Second-order bounds on the number of promoted electrons in the As²⁺ ion

As²⁺ is a free ion. Ĥ is the Coulomb Hamiltonian of 3 electrons in all 22 aug-cc-pVDZ orbitals outside a frozen core of 28 electrons, where Hartree–Fock (ROHF) fills 4s² 4p¹. Its rounded integrals define a finite-basis problem, not the continuum one. Energies are in Eh, with totals counted from E(ROHF) = −2233.155 Eh. The spin-averaged Fock levels are 4s −1.360, 4p −0.788/−0.637, 5s −0.303, 5p −0.229/−0.226, 4d −0.225/−0.218/−0.215, 6p 0.109/0.115, 6s 0.115 and 5d 0.285/0.296/0.300. Percentages are uncertified weights of vectors in excitations i → a of the ROHF determinant (only the largest are listed).

ψ is the lowest of 461 ²B₁u states (in D₂h), and A is the number of promoted electrons, the total occupation of the orbitals that ROHF leaves empty. Operators are projected on these states. Enclose ⟨A⟩ in ψ with a width quadratic in the error of the trial states φ: Ritz vectors in the Hartree–Fock determinant's Krylov spaces. A sharp floor under the second level may be used. Bounds are rounded outwards. Widths are taken from the printed bounds; other table entries, intermediate steps and diagnostics use unrounded values.

As exceptions, shares of the width and ratios quoted in the text come from the printed numbers. The bound s on the sine of φ's angle to ψ is rounded up.

The one-electron matrix of A has the rounded eigenvalues 0 (×2), 1 (×20). Filling the unrounded ones from either end with 2 up spins and 1 down spin gives A₋ = 0 ≤ A ≤ A₊ = 3. The second ²B₁u level (87% 4p → 5p), rounded down, is β = 0.537. A verified Cholesky factorization of Ĥ − β plus a rank-one term proves that only ψ lies below it (this step needs the whole matrix, and is not timed below). Let E and a be the means in φ, r = (Ĥ − E)φ, σ = ‖r‖ and f = (A − a)φ. By Temple and Eckart, the sine of φ's angle to ψ is at most s = σ/√(σ² + (β − E)²).

For x ⊥ φ, subtracting [Ĥ, |x⟩⟨φ| − |φ⟩⟨x|] from A leaves ⟨A⟩ unchanged since ψ is an eigenstate (the hypervirial theorem). In φ, the mean becomes a′ = a − 2⟨r, x⟩ and the spread ρ = ‖f − Kx‖, where K is Ĥ − E projected off φ. Splitting ψ along and across φ then puts ⟨A⟩ between a′ ∓ 2sρ + s²(A∓ − a′ ∓ 2σ‖x‖), and solving Kx ≈ f removes the term linear in s.

Krylov 6 has E = −0.0540 and σ = 0.002542, so s = 0.002542/√(0.002542² + 0.5910²) ≈ 0.00431. It has a = 0.0849992, ‖f‖ = 0.3948 and ⟨r, f⟩ = −3.67×10⁻⁶. On f, K has mean 1.1566 and root mean square 1.2413, so the best multiple is x = (1.1566/1.2413²) f = 0.751 f, with ρ = 0.3948×√(1 − (1.1566/1.2413)²) ≈ 0.143. With x minimizing ρ among m vectors f, Kf, …:
m | ms | ρ | ‖x‖ | a′ | 2sρ | lower | upper
0 | – | 0.395 | 0 | 0.0849992 | 0.00340 | 0.0816 | 0.0885
1 | 2 | 0.143 | 0.296 | 0.0850047 | 0.00123 | 0.0837 | 0.0863
2 | 11 | 0.0491 | 0.375 | 0.0850274 | 0.000423 | 0.08460 | 0.08551
4 | 19 | 0.00668 | 0.394 | 0.0850469 | 5.75×10⁻⁵ | 0.08498 | 0.08516
8 | 27 | 0.000146 | 0.395 | 0.0850635 | 1.26×10⁻⁶ | 0.085060 | 0.085119
16 | 36 | 1.08×10⁻⁷ | 0.395 | 0.0850636 | 9.30×10⁻¹⁰ | 0.085061 | 0.085118

At m = 8 the bounds are 0.0850635 − 1.26×10⁻⁶ − 1.85×10⁻⁵×(0.085 + 0.0020) and 0.0850635 + 1.26×10⁻⁶ + 1.85×10⁻⁵×(2.915 + 0.0020). The two terms in ρ are then 4.3% of the width, against 99% at m = 0. The last x is 62% 4s² → 4p², 18% 4s → 4d and 6.3% 4s → 5d, and its largest contributions to a′ − a are −0.00018 (4s → 4d), 9.5×10⁻⁵ (4s → 5d) and 7.5×10⁻⁵ (4s² → 4p²).

Diagonalization gives 0.0850687, from which these errors are counted. Each row uses the first m within 15% of its best width, and the last column divides its width by 0.0851, the distance from ROHF's 0 to the uncertified true 0.0851 (A₋ or A₊ marks a bound no better than that):
φ | dimension | σ | s | error of a | of the last a′ | width at m = 0 | m used | lower | upper | relative width
ROHF | 1 | 0.263 | 0.441 | −0.085 | −0.085 | 0.59 | 0 | A₋ | 0.59 | 6.9
Krylov 2 | 2 | 0.109 | 0.185 | −0.031 | −0.013 | 0.28 | 4 | 0.06 | 0.18 | 1.4
Krylov 4 | 4 | 0.0157 | 0.0266 | −0.0016 | −0.00019 | 0.045 | 8 | 0.0848 | 0.0870 | 0.026
Krylov 6 | 6 | 0.00254 | 0.00431 | −7.0×10⁻⁵ | −5.2×10⁻⁶ | 0.0069 | 8 | 0.085060 | 0.085119 | 0.00069
Krylov 8 | 8 | 0.000302 | 0.000511 | 2.3×10⁻⁶ | −5.6×10⁻⁸ | 0.00082 | 16 | 0.0850686 | 0.0850695 | 1.1×10⁻⁵

For ROHF the commutator gains less than 15%. From Krylov 2 to Krylov 8, s falls 360-fold, the plain width 340-fold and the corrected one 130000-fold. The largest changes of occupation from ROHF are 4s −0.073, 4p +0.043, 4d +0.012, 6p +0.005 and 5d +0.010 (uncertified).